Raising a 2-RDM bound without knowing the answer: 5 electrons in 6 orbitals of H₂B···H···CH₂CH=CH₂ with H1 1.28 Å from B and 1.49 Å from C5

The reacting complex H₂B···H···CH₂CH=CH₂, with H1 1.28 Å from B and 1.49 Å from C5, in a straight line. Bond lengths in Å: B–H3 1.16. We keep 5 electrons in 6 atom-centred combinations of ROHF/6-31G orbitals of the doublet, and freeze the other 26. They are 1 = s(H1), 2 = sp(B), 3 = sp(C5), 4 = sp(B→H3), 5 = s(H3), 6 = p(B).

H = Σ h_pq E_pq + ½ Σ (pq|rs)(E_pq E_rs − δ_qr E_ps), where E_pq = a_p†a_q + b_p†b_q, and a and b annihilate up and down electrons. Our bounds are for this finite model, defined by these rounded integrals, with h_pq = h_qp, (pq|rs) = (qp|rs) = (rs|pq) and all others zero. Repulsion integrals under 2 were replaced by their mean field. All energies are in millihartree.
h11 = −1745, h22 = −1735, h33 = −1337, h44 = −1709, h55 = −1546, h66 = −1617, h12 = −371, h13 = −249, h14 = −7, h15 = −32, h16 = 1, h23 = 17, h24 = −122, h25 = −17, h26 = −1, h34 = 5, h35 = −3, h45 = −400
(11|11) = 918, (11|22) = 455, (11|33) = 400, (11|44) = 335, (11|55) = 236, (11|66) = 335, (22|22) = 601, (22|33) = 230, (22|44) = 504, (22|55) = 333, (22|66) = 474, (33|33) = 613, (33|44) = 190, (33|55) = 154, (33|66) = 195, (44|44) = 625, (44|55) = 460, (44|66) = 484, (55|55) = 859, (55|66) = 340, (66|66) = 481
(12|12) = 12, (13|13) = 9, (14|14) = 6, (16|16) = 3, (24|24) = 54, (25|25) = 7, (26|26) = 55, (45|45) = 12, (46|46) = 60, (56|56) = 3
(11|12) = 4, (11|14) = −34, (11|15) = −3, (11|23) = 4, (11|24) = 21, (11|25) = 16, (11|45) = −10, (22|12) = 10, (22|13) = −4, (22|14) = −2, (22|15) = −2, (22|23) = 4, (22|24) = 20, (22|25) = 18, (22|34) = 2, (22|45) = −12, (33|12) = −3, (33|13) = −7, (33|14) = −14, (33|23) = 15, (33|24) = 9, (33|25) = 6, (33|35) = −2, (33|45) = −4, (44|12) = −12, (44|14) = 13, (44|15) = −3, (44|23) = 4, (44|24) = 19, (44|34) = 4, (44|45) = 11, (55|12) = −10, (55|14) = 11, (55|15) = −4, (55|23) = 2, (55|24) = 16, (55|25) = −35, (55|34) = 3, (55|45) = 9, (66|12) = −4, (66|14) = 5, (66|15) = −2, (66|23) = 4, (66|24) = 10, (66|25) = 8, (66|34) = 2, (66|45) = −4
(12|14) = −2, (12|24) = 5, (14|24) = −5, (14|25) = −2, (15|24) = −2, (16|26) = 2, (24|25) = −4, (24|45) = 4, (25|45) = −3, (26|36) = 2, (26|46) = 29, (26|56) = 2, (36|46) = 2, (46|56) = 3

We want a good lower bound on the energy E of the lowest doublet, and will compare with a trial state only at the end. The variational 2-RDM (two-electron reduced density matrix) lower bound, or bootstrap, is a semidefinite program. Its unknowns are the one- and two-body moments (expectation values), and it minimizes ⟨H⟩ under conditions that the true state meets. The moments that it finds, the minimizer, need not be those of any state. They can be taken real, and averaged over spin rotations. For an open shell, averaging over rotations makes the program smaller but the bound weaker. We start with the sum rules ⟨N⟩ = 5, ⟨E_pq N⟩ = 5⟨E_pq⟩ and ⟨S²⟩ = ¾, and with ⟨O†O⟩ ≥ 0 for every O that removes two electrons (the P condition), adds two (Q) or moves one (G). At each step we try further conditions, going on to larger ones, up to a limit, if none gains much. We shortlist them by their results, and from that list keep the cheapest that gains at least half as much as the best.

For orbital 1, say, α1 = a1†a1, β1 = b1†b1, α1′ = 1 − α1, n1 = E11, q1 = n1 − 1, S1 is its spin, and s1 projects on single occupation. Numbers are computed in floating point unless they are called proved. Proved bounds are rounded outwards. Unproved energies and gains can be off by 1 in their last digit, as we round them so that they add up. Working uses the printed numbers, an expectation value given without working uses the unrounded moments, and a 0 may be a small number rounded.

Step 1. P, Q and G give −6247.425. We show a few of the moments, rounded, in units of 10⁻⁴.
moment | meaning | minimizer
q1 | excess electrons in s(H1) | −611
q3 | excess electrons in sp(C5) | 478
n6 | electrons in p(B) | 290
q4q5 | excess electrons in sp(B→H3) times excess electrons in s(H3) | −4040
q1q2 | excess electrons in s(H1) times excess electrons in sp(B) | −3031
q1q3 | excess electrons in s(H1) times excess electrons in sp(C5) | −1183
S4·S5 | spin correlation of sp(B→H3) and s(H3) | −4380
S1·S2 | spin correlation of s(H1) and sp(B) | −3408
S1·S3 | spin correlation of s(H1) and sp(C5) | −1662
E54 | an electron from sp(B→H3) to s(H3) | 9759
E21E54 | electrons from s(H1) to sp(B) and from sp(B→H3) to s(H3) | 8390
E21 | an electron from s(H1) to sp(B) | 8343

Erdahl's T1 condition is ⟨O†O + OO†⟩ ≥ 0 for any sum O of products of three annihilators. The three-body terms cancel. T2 is like T1, but for products of a creator followed by two annihilators. The negative eigenvalues of the whole T1 matrix, over spin orbitals, add up to −1193 in those units, with most weight on products of the orbitals 123 (17%), 456 (11%), 126 (7%) and 236 (6%). Those of T2 add up to −4937, led by 1†13 (4%), 3†12 (4%), 1†12 (3%) and 2†12 (3%).

To find the numbered tests, we scan thousands of simple inequalities at the minimizer, and pick a few that it breaks, favouring short ones with a large estimated gain.

(1) X = α1 + α2 + α3 − 1 takes integer values, so X(X − 1) ≥ 0.
⟨½X(X − 1)⟩ = ⟨1 − α1 − α2 − α3 + α1α2 + α1α3 + α2α3⟩ = 10000 − 4694 − 4971 − 5239 + 439 + 1617 + 2812 = −36, which is impossible.

(2) While p(B) holds one electron, the other orbitals have spin 0 or 1, to make ½ in all. Then S6·S = ½(S² + S6² − (S − S6)²) is ¾ or −¼. So S6·S ≤ ¾ s6.
⟨S6·S⟩ = ⟨¾ s6 + S1·S6 + S2·S6 + S3·S6 + S4·S6 + S5·S6⟩ = ¾(110) + 18 + 16 + 27 + 17 + 18 = 178.5
⟨¾ s6 − S6·S⟩ = ¾(110) − 178.5 = −96, which is impossible.

Braces limit O to some orbitals. Three sets in braces give the orbitals for each of O's three factors. We can ask that a few orbitals have a positive reduced density matrix, with only the electron numbers and spins that the other orbitals can complete. Its higher moments are new unknowns, shared with any other condition on those orbitals.
A condition's cost is its number of Lagrange multipliers: one for an equation or inequality, and r(r + 1)/2 for each spin block with r rows, which makes 2034 for P, Q and G. Its least eigenvalue is that of its matrix at the current minimizer, in the moments' units, with a row for each distinct product of operators. Its gain is the rise in the bound when we add it and solve again. A density matrix has a row for each allowed state. Higher moments are chosen to make the least eigenvalue as large as possible, even where kept conditions share them.
To search for good orbitals for a type of condition, we estimate the gains of many choices, solve with up to three of the most promising, and list the best. Other candidates may just take the orbitals of a numbered test. In all we solve with 14 conditions, and list 7.
condition | cost | least eigenvalue | gain
(2) alone | 1 | – | 0.685
(1) for every choice of orbitals | 20 | – | 0.800
T1 on {3}{2,3}{1,2,4} | 39 | −41 | 1.731
density matrix of {1,2,3} | 104 | −5.4 | 2.617
density matrices of {1,2,3} and {3,4,5} | 208 | −5.4 | 2.765
T2 on {1,2,3}†{2}{1,3,6} | 216 | −56 | 0.908
T1 on {1,2,3,4} | 220 | −41 | 1.979
We keep T1 on {3}{2,3}{1,2,4}, and the bound rises to −6245.694.

Step 2. From here on we mostly pick moments that have changed a lot, or that a test below depends on.
moment | meaning | last minimizer | minimizer
n6 | electrons in p(B) | 290 | 210
q2 | excess electrons in sp(B) | −57 | −3
q4q5 | excess electrons in sp(B→H3) times excess electrons in s(H3) | −4040 | −4064
S1·S3 | spin correlation of s(H1) and sp(C5) | −1662 | −1531
E21 | an electron from s(H1) to sp(B) | 8343 | 8392

The negative eigenvalues of T1 add up to −813, led by 456 (14%), 245 (6%), 123 (6%) and 145 (6%). Those of T2 add up to −3973, led by 2†45 (3%), 1†45 (2%), 2†12 (2%) and 6†12 (2%).

(3) X = α1 + α2 + α3 + β6 − 1 takes integer values, so X(X − 1) ≥ 0.
⟨½X(X − 1)⟩ = ⟨1 − α1 − α2 − α3 − β6 + α1α2 + α1α3 + α1β6 + α2α3 + α2β6 + α3β6⟩ = 10000 − 4690 − 4999 − 5239 − 105 + 447 + 1660 + 44 + 2824 + 10 + 18 = −30, which is impossible.

(4) This tests the amplitude for moving an electron from sp(C5) to s(H3) with the T1 operators u = a4a5b6 and v = a3a4b6, writing (u,v) for ⟨u†v + vu†⟩.
(u,u) = ⟨α4α5β6 + α4′α5′β6′⟩ = ⟨1 − α4 − α5 − β6 + α4α5 + α4β6 + α5β6⟩ = 10000 − 4999 − 4968 − 105 + 5 + 33 + 43 = 9
(v,v) = ⟨α3α4β6 + α3′α4′β6′⟩ = ⟨1 − α3 − α4 − β6 + α3α4 + α3β6 + α4β6⟩ = 10000 − 5239 − 4999 − 105 + 2635 + 18 + 33 = 2343
(u,v) = ⟨a5†a3 − a5†a3α4 − a5†a3β6⟩ = −141 − 91 − (−4) = −228
For O = 10u + v, (O,O) = 100(9) + 2343 + 20(−228) = −1317, which is impossible.

T2′ extends T2 by letting each of its two squares add its own single annihilators, on any of the same orbitals, to O. Doublet or quartet limits O to that spin.
We solve with 21 conditions, and list 10.
condition | cost | least eigenvalue | gain
(3) alone | 1 | – | 0.285
T1 on {4}{6}{3,4,5} | 18 | −15 | 0.226
quartet T1 on {1,2,4,5,6} | 55 | −18 | 0.221
density matrix of {1,2,3} | 104 | −2.3 | 0.952
density matrices of {1,2,3} and {3,4,5} | 208 | −3.1 | 1.101
T1 on {1,2,3,6} | 220 | −20 | 0.376
T1 on {3,4,5,6} | 220 | −16 | 0.328
T2′ on {1,3,4,5}†{1,2}{1,3} | 819 | −25 | 0.894
density matrix of {1,2,3,4} | 846 | −1.0 | 2.942
T1 on {1,2,4,5,6} | 875 | −25 | 1.167
We keep the density matrix of {1,2,3,4}, and the bound rises to −6242.752.

Step 3.
moment | meaning | last minimizer | minimizer
q5 | excess electrons in s(H3) | −63 | −46
q4q5 | excess electrons in sp(B→H3) times excess electrons in s(H3) | −4064 | −4090
S3·S4 | spin correlation of sp(C5) and sp(B→H3) | −52 | 72
S3·S5 | spin correlation of sp(C5) and s(H3) | 54 | −68
E21 | an electron from s(H1) to sp(B) | 8392 | 8425

The negative eigenvalues of T1 add up to −485, led by 456 (18%), 245 (7%), 345 (6%) and 145 (6%).

(5) This tests the amplitude for moving an electron from sp(C5) to sp(B→H3) with the T1 operators u = a4a5b6 and v = a3a5b6.
(u,u) = ⟨α4α5β6 + α4′α5′β6′⟩ = ⟨1 − α4 − α5 − β6 + α4α5 + α4β6 + α5β6⟩ = 10000 − 4998 − 4977 − 72 + 5 + 22 + 26 = 6
(v,v) = ⟨α3α5β6 + α3′α5′β6′⟩ = ⟨1 − α3 − α5 − β6 + α3α5 + α3β6 + α5β6⟩ = 10000 − 5239 − 4977 − 72 + 2561 + 26 + 26 = 2325
(u,v) = ⟨−a4†a3 + a4†a3α5 + a4†a3β6⟩ = −(−290) + (−92) + (−13) = 185
For O = 12u − v, (O,O) = 144(6) + 2325 − 24(185) = −1251, which is impossible.

We solve with 11 conditions, and list 6.
condition | cost | least eigenvalue | gain
quartet T1 | 210 | −13 | 0.242
T1 on {3,4,5,6} | 220 | −16 | 0.413
density matrices of {2,4,5}, {2,4,6}, {3,4,5} and {4,5,6} | 416 | −2.9 | 0.780
density matrix of {3,4,5,6} | 846 | −0.93 | 0.694
density matrix of {1,2,4,5} | 846 | −0.97 | 1.632
T1 on {1,2,4,5,6} | 875 | −20 | 0.935
The last addition has raised the gain of T1 on {3,4,5,6} from 0.328 to 0.413. We keep the density matrix of {1,2,4,5}, and the bound rises to −6241.120.

Step 4.
moment | meaning | last minimizer | minimizer
S2·S4 | spin correlation of sp(B) and sp(B→H3) | 138 | 83
S3·S4 | spin correlation of sp(C5) and sp(B→H3) | 72 | 4
S3·S5 | spin correlation of sp(C5) and s(H3) | −68 | −16
E21 | an electron from s(H1) to sp(B) | 8425 | 8445
E54 | an electron from sp(B→H3) to s(H3) | 9797 | 9801

The negative eigenvalues of T1 add up to −238, led by 456 (18%), 123 (6%), 556 (6%) and 446 (4%). Those of T2 add up to −1071, led by 6†45 (3%), 5†45 (3%), 5†56 (3%) and 4†46 (3%).

We solve with 14 conditions, and list 8.
condition | cost | least eigenvalue | gain
density matrix of {2,4,6} | 104 | −0.59 | 0.087
density matrices of {1,4,6}, {2,3,6}, {2,4,6} and {4,5,6} | 416 | −1.0 | 0.095
density matrix of {1,3,4,5} | 846 | −0.51 | 0.341
T1 on {1,2,4,5,6} | 875 | −12 | 0.143
all of T1 | 2695 | −20 | 0.409
quartet T2 | 4095 | −13 | 0.167
T2′ on {1,3,4,5,6}†{2,4,6}{2,4,5,6} | 4293 | −19 | 0.293
T2′ on {1,2,3,4,5} | 10455 | −39 | 0.409
We keep the density matrix of {1,3,4,5}, and the bound rises to −6240.779.

We stop here, as the conditions' gains have become small next to their total so far.

How much is still missing? The bound has risen by 6.646, while the sum of T2's negative eigenvalues, in units of 10⁻⁴, has gone from −4937 to −252. But that sum can't see what T2 itself misses, so a small one doesn't mean a small gap. To know, we need an upper bound.
A configuration lists the number of electrons in each orbital. The upper bound comes from a trial state, here the lowest doublet eigenvector, at −6240.227. Its main configurations, with their weights rounded down, are 111110 29.5%, 111200 10.5%, 111020 10.5%, 021110 9.7%, 201110 8.4%, 012110 4.3%. So the gap was 7.198 and is now 0.552, with 92% of it closed.

These four additions cost 2577. Leaving out each addition in turn would lose 0.000, 2.168, 1.191 and 0.341. So T1 on {3}{2,3}{1,2,4} could now be dropped. For comparison, P, Q and G would leave 2.574 with all of T1 at a cost of 2695, or 0.111 with all of T2′ at a cost of 30201.

For the member of the multiplet with Sz = S, which S₊ annihilates, instead of the average over rotations, P, Q and G alone would cost 5772 and leave an energy gap of 2.456.

For the conditions that we kept, the Lagrange multipliers write H as a constant plus terms with nonnegative expectation values (a sum-of-squares certificate, too long to print). Rounding them and the trial state, checking in exact arithmetic and rounding the result outwards proves −6240.780 ≤ E ≤ −6240.226.
Evaluating the certificate in the trial state shows where the remaining gap is, rounded so as to add up: 0.099 in P, 0.144 in Q, 0.136 in G, 0.092 in the density matrix of {1,2,3,4}, 0.056 in the density matrix of {1,2,4,5} and 0.025 in the density matrix of {1,3,4,5}. The other condition has under 0.001.